Three proposed lower bounds for one electron and charges 1 and 1/2 at R = 3.3

In atomic units and in the continuum, h = −∇²/2 − 1/r₁ − 1/(2r₂), with the centres fixed 3.3 apart. E is its lowest level.
Test these claims.
(a) Each centre binds the electron by at most its own 1s energy, so E ≥ −1/2 − 1/8.
(b) The 1s orbital of the first centre is that atom's exact ground state, so perturbing it to first order gives E ≥ −1/2 − (1/2)·(1 − 4.3·e^(−6.6))/3.3.
(c) The first atom has at least −1/2, and by Newton's theorem its cloud feels at most (1/2)/3.3 from the other centre, so E ≥ −1/2 − (1/2)/3.3.

Final and intermediate bounds are rounded outwards (lower ones down, upper ones up) unless marked otherwise, with their coefficients and those of P rounded in the safe direction. The gap comes from the printed bounds.

1. A bound that holds. Put ξ = (r₁ + r₂)/3.3, η = (r₂ − r₁)/3.3, x = (1 − η)/2 and ψ = (ξ + c)^σ·e^(βη − pξ)P(x), with σ = 4.95/(2p) − 1. Then hψ/ψ + 2p²/3.3² = (GP/P − f)/(2r₁r₂), where y = 1/(ξ + c),
f = σ[2pc + σ + 1 − 2(p(c² − 1) + cσ)y + (σ − 1)(c² − 1)y²] and GP = x(1 − x)(4(p² − β²)P + 4βP′ − P″) + (1 − 2x)((2β − 1.65)P − P′).
By Barta's inequality, P > 0 and GP ≥ P·max f prove that h is at least −2p²/R², with R the distance between the centres. P comes from the power series, and a polynomial is nonnegative on [0, 1] if its coefficients' running sums are.
At p = 1.91, σ = 4.95/3.82 − 1 ≈ 0.29581, and c = 0.9 gives f ≤ 1.401 + 0.058y + 0.040y² ≤ 1.443 for 0 < y ≤ 1/1.9.
With β = 1.2, P = 1 − 0.7x + 0.76x² + 0.08x³ + 0.4x⁴ + 0.33x⁵ has GP − 1.443P = 0.007 + 0.0175x + 0.00424x² + 0.115864x³ − 0.125232x⁴ + 12.137678x⁵ − 9.033268x⁶ − 2.914692x⁷, with running sums 0.007, 0.0245, 0.02874, 0.144604, 0.019372, 12.15705, 3.123782, 0.20909.
So E ≥ −2·1.91²/3.3² ≥ −0.6700.

2. A trial state. Take e^(−1.77ξ)Y with Y = 1 + 1.2η + 1.3η² + 0.6η³. The volume element is (ξ² − η²)dξ dη. So for charges Z₁ and Z₂ and a decay rate w in ξ, ⟨h⟩ = 2⟨w²(ξ² − 1) + (1 − η²)Y′²/Y² − R(Z₁ + Z₂)ξ − R(Z₁ − Z₂)η⟩/(R²⟨ξ² − η²⟩), with separate averages over ξ and η. The weight e^(−3.54ξ) on ξ > 1 gives ⟨ξ⟩ = 227/177 and ⟨ξ²⟩ = 54029/31329. Also
Y² = 1 + 2.4η + 4.04η² + 4.32η³ + 3.13η⁴ + 1.56η⁵ + 0.36η⁶ and (1 − η²)Y′² = 1.44 + 6.24η + 9.64η² + 3.12η³ − 7.84η⁴ − 9.36η⁵ − 3.24η⁶.
The weight Y² has mean 31753/10500 on |η| < 1, and gives ⟨η⟩ = 19812/31753, ⟨η²⟩ = 17099/31753 and ⟨(1 − η²)Y′²/Y²⟩ = 27536/31753. So
⟨h⟩ ≈ 2(1.77²·0.7246 + 0.86719 − 4.95·1.2825 − 1.65·0.62394)/(3.3²(1.7246 − 0.53850)), and ⟨h⟩ ≤ −0.6566.

3. The claims.
(a) comes to −0.625, and is false: the trial state lies at least 0.0316 below it. Each 1s energy uses the whole kinetic energy, and h has it only once.
(b) comes to −0.6507 (rounded down), and is false: the trial state lies at least 0.0059 below it. E is concave in the second charge, so its tangent is an upper bound.
(c) comes to −0.6516 (rounded down), and is false: the trial state lies at least 0.005 below it. Newton's theorem needs a spherical cloud, and the electron can move towards the other centre.

Result: −0.6700 ≤ E ≤ −0.6566. The gap is 2.0% of the trial state's total binding, 0.6566.